Is there a gap in a qubit chain with the moves 001 ↔ 010 ↔ 111, 011 ↔ 110 and 100 ↔ 101?

Each site of an infinite chain has the states |0⟩, |1⟩, and H = Σhᵢ, where hᵢ acts on 3 consecutive sites as P₁ + P₂ + P₃, with orthogonal projectors on
P₁: |001⟩ − |010⟩ + |111⟩
P₂: 3|011⟩ − 2|110⟩
P₃: |100⟩ − |101⟩
Bound Δ, the infimum of the positive spectrum over all finite defects and domain walls between zero-energy states.

All bounds are rounded outwards (lower ones down, upper ones up). The percentage width comes from the printed bounds, as does the percentage after “at least”, which is rounded down.

Up to period 3, the repeating pattern on which no term acts is 0.

Upper bounds. H maps a finite defect in such patterns only to other shapes and positions of it, and any positive level among these is at least Δ (z is the Bloch phase per step, tried at ±1). A search of hundreds of defects for low levels gave this example:
- …000 11100101 000… reaches more than 1000 shapes. Keeping 3, 10, 40, 200, 1000 of them, always adding the narrowest neighbour (widths up to 8, 8, 8, 9, 11), and minimizing ⟨H²⟩/⟨H⟩, which ignores zero modes, gives Δ ≤ 2.50, 0.468, 0.278, 0.236, 0.218, the last at z = 1.

On 4 sites, h₁+h₂ splits the strings on which it acts into connected classes:
the 15 strings connected to 0001: eigenvalues 0 (×3), 0.102, 0.155, 0.369, 0.431, …

On 5 sites, h₁+h₂+h₃ has these classes:
the 31 strings connected to 00001: eigenvalues 0.00877, 0.0151, 0.0483, 0.111, …

Lower bounds. Let εₘ be the least nonzero level of m consecutive terms with open ends. Terms more than 2 apart commute, so their products are ≥ 0, and ‖h‖ ≤ 1. Squaring the block and adding its translates, as Knabe did, then gives Δ ≥ (mεₘ − 2²)/(m − 2), which no length below makes positive. More flexibly, a semidefinite program makes Σᵢⱼhᵢhⱼ/(m − |i − j|) − γΣhᵢ/m + Y⊗1 − 1⊗Y ≥ 0 on the block, where Y acts on the excited states of m − 1 terms, within each class of strings that they connect. Over all translates Y cancels and only distant products are missing, so H² ≥ γH and Δ ≥ γ.
m | largest matrix | εₘ ≥ | in the class of | unknowns in Y | γ | seconds
3 | 31 | 0.00876 | 00001 | 78 | fails (≈ −0.75) | 0.03
4 | 63 | 0.0239 | 000001 | 496 | fails (≈ −0.012) | 0.1
5 | 127 | 0.0361 | 0000001 | 2016 | 0.0859 | 3
6 | 255 | 0.0478 | 00000001 | 8128 | 0.116 | 95

What mattered at m = 5. Each version of that inequality is limited by a worst block state (uncertified), whose products at distance 0, 1, … add up to about the best γ, in units of its energy. With Y = 0 it has 12, 15, 34, 24, 15% of its energy on successive terms, whereas Y forces equal shares.
version | % of its energy in the leading parts of h | products by distance | γ
Y = 0 | P₃: 60, P₁: 24, P₂: 16 | 1.000, −0.507, −0.917, 0.102, 0.021 | none
no products beyond distance 2 | P₁: 35, P₃: 34, P₂: 31 | 1.000, −0.787, −0.286 | none
full | P₃: 52, P₂: 28, P₁: 20 | 1.0000, −0.5883, −0.4387, 0.0662, 0.0468 | 0.0859

So 0.116 ≤ Δ ≤ 0.218, a width of 47% of the upper bound. The level ε₆ ≤ 0.0479, with 2, 10, 14, 23, 32, 19% of its energy on successive terms, lies at least 58% below Δ: the ends put it inside the bulk gap.